A screened interlayer exciton

For layers 3 apart with screening length r₀ = 1, the attraction is modelled as v = ∫₀^∞ e^(−t) dt/√(r² + 9 + t²). In excitonic units the relative motion in the continuum plane has H = −½∇² + V, with V = −v. Enclose E, the lowest level with angular momentum m = 0.

Bounds are rounded outwards (lower ones down, upper ones up), and coefficients so as to lower each tangent and raise the parabola. Gaps and percentages come from the printed numbers.

Near 0, v ≈ 0.3102, and far out v ≈ 1/r − 5.5/r³. Since V ≥ −1/r, the Coulomb level with no nodes, n = 1/2, gives E ≥ −1²/(2·0.5²) = −2. V is convex in 1/r, so it lies above its tangent at r = 1.9, −0.1967 − 0.1324/r. Hence E ≥ −0.1967 − 0.1324²/(2·0.5²) ≥ −0.2318. V is concave in r², so it lies below the parabola −0.2786 + 0.00585r² that touches at r = 3. Its frequency is ω = √0.0117, so E ≤ −0.2786 + ω ≤ −0.1704.

The positive function ψ = (r + 3.3)^(2.013) exp(−0.61r) has
  Hψ/ψ = V − 0.18605 + 1.53293/(r + 3.3) − 1.0195845/(r + 3.3)².
Interval arithmetic shows that this exceeds −0.197 everywhere, so by Barta's theorem E does too.
Some values, each from the unrounded v:
r | r·v | V | tangent | parabola | Hψ/ψ
0.09 | 0.0279 | −0.310 | −1.67 | −0.279 | −0.133
0.3 | 0.0926 | −0.309 | −0.638 | −0.278 | −0.148
0.8 | 0.241 | −0.301 | −0.362 | −0.275 | −0.174
2 | 0.525 | −0.263 | −0.263 | −0.255 | −0.196
3 | 0.678 | −0.226 | −0.241 | −0.226 | −0.194
5 | 0.837 | −0.167 | −0.223 | −0.132 | −0.183
8 | 0.925 | −0.116 | −0.213 | 0.0958 | −0.174
20 | 0.987 | −0.0493 | −0.203 | 2.06 | −0.171

Temple's E ≥ ⟨H⟩ − variance/(ρ − ⟨H⟩) needs a floor ρ under all but one level of m = 0. The tangent at r = 4.3, with n = 3/2, gives −0.0669 − 0.5086²/(2·1.5²) ≥ −0.1244. That is used as ρ. The trial φ = (1 + 0.48r)exp(−0.48r) has Hφ = (0.2304 − 0.055296r)exp(−0.48r) + Vφ, so ⟨H⟩ ≈ 0.0384 − 0.2252 = −0.1868, the first term being kinetic, with variance 2.96e-4. Subtracting 2.96e-4/0.0624 gives E ≥ −0.1916.

Lehmann's and Ritz's bounds from (1 + αr)exp(−αr), with a geometric sequence of α chosen afresh in each row. The moments (uncertified) are Ritz's, and the variance is that of the mixture with the highest Temple bound. Gaps are relative to the binding at the best upper bound.
functions | first α | ratio | ⟨r⟩ | ⟨v⟩ | variance | lower | upper | gap/binding | seconds, given the α
1 | 0.48 | – | 3.24 | 0.225 | 3.0e-4 | −0.1916 | −0.1868 | 0.026 | 0.1
2 | 0.63 | 1.2 | 3.01 | 0.231 | 7.4e-6 | −0.18773 | −0.18761 | 6.4e-4 | 0.02
3 | 0.63 | 1.3 | 3.02 | 0.230 | 1.1e-6 | −0.187639 | −0.187623 | 8.5e-5 | 0.03
5 | 0.6 | 1.2 | 3.03 | 0.230 | 4.2e-9 | −0.187628693 | −0.187628630 | 3.4e-7 | 0.04

So −0.187628693 ≤ E ≤ −0.187628630. Half of the variance comes from r < 1.6 with one function, and from r < 3.9 with 5. Relative to the binding energy, the earlier lower bounds fall short of the best upper one by 966% (Coulomb), 24% (tangent) and 5.0% (Barta).

Varying r₀:
r₀ | tangent | parabola | lower | upper
0.35 | −0.2448 | −0.1786 | −0.19727 | −0.19726
0.7 | −0.2387 | −0.1746 | −0.19262 | −0.19261
1 | −0.2318 | −0.1704 | −0.18763 | −0.18762
1.4 | −0.2226 | −0.1642 | −0.18056 | −0.18055
2.8 | −0.1928 | −0.1437 | −0.15765 | −0.15764